The total spin of the ground state of a Heisenberg magnet on a graph of six sites and eight bonds

Site i has spin sᵢ and spin vector Sᵢ (ħ = 1). How large can the total spin of a ground state be, and how much does a larger spin cost?
  (a) H = 3S₁·S₂ + 2S₁·S₃ + S₂·S₃ + 3S₂·S₄ + 2S₃·S₄ + 3S₃·S₅ + 2S₄·S₆ + 2S₅·S₆, with spin 1/2 on sites 1, 3, 4 and 5; 3/2 on sites 2 and 6
  (b) H = S₁·S₂ + S₁·S₃ + S₂·S₃ + S₂·S₄ + S₃·S₄ + S₃·S₅ + S₄·S₆ + S₅·S₆, with all spins 1

Bounds are rounded outwards (lower ones down, upper ones up). Percentages come from the rounded numbers as printed.

(a) First take the state with
  S₁ + S₄ (spin 1) and S₂ coupled to spin 1/2 up, with scalar product −5/2 and ⟨S₁ᶻ⟩ = ⟨S₄ᶻ⟩ = −1/6, ⟨S₂ᶻ⟩ = 5/6
  S₅ and S₃ + S₆ (spin 2) coupled to spin 3/2 up, with scalar product −3/2 and ⟨S₃ᶻ⟩ = 9/20, ⟨S₅ᶻ⟩ = −3/10, ⟨S₆ᶻ⟩ = 27/20
In a group of sites at its largest spin p, Sᵢ acts as sᵢ/p times the group's spin, and an inner bond gives sᵢsⱼ. The moments follow from a rule: if spins p and q are coupled to total spin S with Sᶻ = S, the first has the mean z component [S(S+1) + p(p+1) − q(q+1)]/(2S + 2). A bond between separate factors of the state gives ⟨Sᵢᶻ⟩⟨Sⱼᶻ⟩. This gives ⟨H⟩ = 3·(−5/4) + 2·(−1/6)·(9/20) + (5/6)·(9/20) + 3·(−5/4) + 2·(9/20)·(−1/6) + 3·(−3/8) + 2·(−1/6)·(27/20) + 2·(−9/8) = −45/4 = −11.25.

If the spins of two groups of sites add up to p ≥ q, the scalar product of their spin vectors is at least −q(p + 1). Over all pairs of a group with total spin S, Σ Sᵢ·Sⱼ = [S(S+1) − Σ sᵢ(sᵢ+1)]/2. Two groups of sites whose spins add up to p and q have, at total spin S, a scalar product of at least [S(S+1) − p(p+1) − q(q+1)]/2. When a block's field μ equals one of its allowed values of S, S(S+1)/2 − μS is least there. A multiplet of spin 3 or more has a member with Σᵢ Sᵢᶻ ≥ 3. On it, write H as the sum of the left sides in
  (3/2)[S₁·S₂ − 2(S₁ + S₂)ᶻ] ≥ (3/2)[(6 − 3/4 − 15/4)/2 − 4] = −39/8
  (3/2)[S₁·S₃ − (S₁ + S₃)ᶻ] ≥ (3/2)[(2 − 2·(3/4))/2 − 1] = −9/8
  3[S₃·S₅ − (S₃ + S₅)ᶻ] ≥ 3[(2 − 2·(3/4))/2 − 1] = −9/4
  (3/2)[S₄·S₆ − 2(S₄ + S₆)ᶻ] ≥ −39/8
  2[S₅·S₆ − 2(S₅ + S₆)ᶻ] ≥ 2[(6 − 3/4 − 15/4)/2 − 4] = −13/2
  S₂·(S₁ + S₄) − (3/2)(S₁ + S₂ + S₄)ᶻ ≥ (15/4 − 15/4 − 2)/2 − 9/4 = −13/4
  (1/2)S₄·(S₂ + S₃ + S₆) ≥ −(1/2)·(1/2)·(9/2) = −9/8
  (1/2)[(S₁ + S₄)·(S₂ + S₃) − 2(S₁ + S₂ + S₃ + S₄)ᶻ] ≥ (1/2)[(6 − 2 − 6)/2 − 4] = −5/2
  S₂·S₃ + S₂·S₄ + S₃·S₄ − (3/2)(S₂ + S₃ + S₄)ᶻ ≥ (15/4 − 15/4 − 2·(3/4))/2 − 9/4 = −3
  7Σᵢ Sᵢᶻ ≥ 21
The shared terms add up: 3/2 + 1 + 1/2 = 3 for S₁·S₂; −(3/2)·2 − 3/2 − 1·(3/2) − (1/2)·2 + 7 = 0 for S₁ᶻ; −(3/2)·2 − 1·(3/2) − (1/2)·2 − 1·(3/2) + 7 = 0 for S₂ᶻ, S₄ᶻ; 3/2 + 1/2 = 2 for S₁·S₃, S₄·S₆; −3/2 − 3 − (1/2)·2 − 1·(3/2) + 7 = 0 for S₃ᶻ; −3 − 2·2 + 7 = 0 for S₅ᶻ; −(3/2)·2 − 2·2 + 7 = 0 for S₆ᶻ; 1 + 1/2 + 1/2 + 1 = 3 for S₂·S₄; 1/2 + 1/2 + 1 = 2 for S₃·S₄. So its energy is at least −17/2 = −8.5.

Every ground state therefore has spin at most 2, and reaching spin 3 costs at least −17/2 + 45/4 = 11/4 = 2.75. Numerically (uncertified) the two energies are −12.236 and −7.007, so that is 53% of the true cost.

(b) First take the state with
  S₁ + S₄ + S₅ (spin 3) and S₂ + S₃ + S₆ (spin 3) coupled to spin 0, with scalar product −12
This gives ⟨H⟩ = −4/3 − 4/3 + 1 − 4/3 − 4/3 − 4/3 − 4/3 − 4/3 = −25/3 ≤ −8.3333.

A multiplet of spin 3 or more has a member with Σᵢ Sᵢᶻ ≥ 3. On it, write H as the sum of the left sides in
  (2/3)[S₁·S₂ − 2(S₁ + S₂)ᶻ] ≥ (2/3)[(6 − 2·2)/2 − 4] = −2
  (1/3)[S₂·S₄ − 2(S₂ + S₄)ᶻ] ≥ (1/3)[(6 − 2·2)/2 − 4] = −1
  (2/3)[S₄·S₆ − 2(S₄ + S₆)ᶻ] ≥ −2
  (2/3)[S₅·S₆ − 2(S₅ + S₆)ᶻ] ≥ −2
  (2/3)[S₃·(S₁ + S₅) − 2(S₁ + S₃ + S₅)ᶻ] ≥ (2/3)[(6 − 2 − 6)/2 − 4] = −10/3
  (1/3)[(S₃ + S₆)·(S₄ + S₅) − 2(S₃ + S₄ + S₅ + S₆)ᶻ] ≥ (1/3)[(6 − 2·6)/2 − 4] = −7/3
  (1/3)[S₁·S₂ + S₁·S₃ + S₂·S₃ − 2(S₁ + S₂ + S₃)ᶻ] ≥ (1/3)[(6 − 3·2)/2 − 4] = −4/3
  (2/3)[S₂·S₃ + S₂·S₄ + S₃·S₄ − (S₂ + S₃ + S₄)ᶻ] ≥ (2/3)[(2 − 3·2)/2 − 1] = −2
  (10/3)Σᵢ Sᵢᶻ ≥ 10
Here 2/3 + 1/3 = 1 for S₁·S₂, S₄·S₆, S₅·S₆, S₁·S₃, S₃·S₅; −(2/3)·2 − (2/3)·2 − (1/3)·2 + 10/3 = 0 for S₁ᶻ, S₆ᶻ, S₅ᶻ; −(2/3)·2 − (1/3)·2 − (1/3)·2 − 2/3 + 10/3 = 0 for S₂ᶻ, S₃ᶻ; 1/3 + 2/3 = 1 for S₂·S₄, S₃·S₄, S₂·S₃; −(1/3)·2 − (2/3)·2 − (1/3)·2 − 2/3 + 10/3 = 0 for S₄ᶻ. So its energy is at least −6.

Every ground state therefore has spin at most 2, and reaching spin 3 costs at least −6 + 25/3 = 7/3 ≥ 2.3333. Numerically the two energies are −8.781 and −4.489, so that is 54% of the true cost.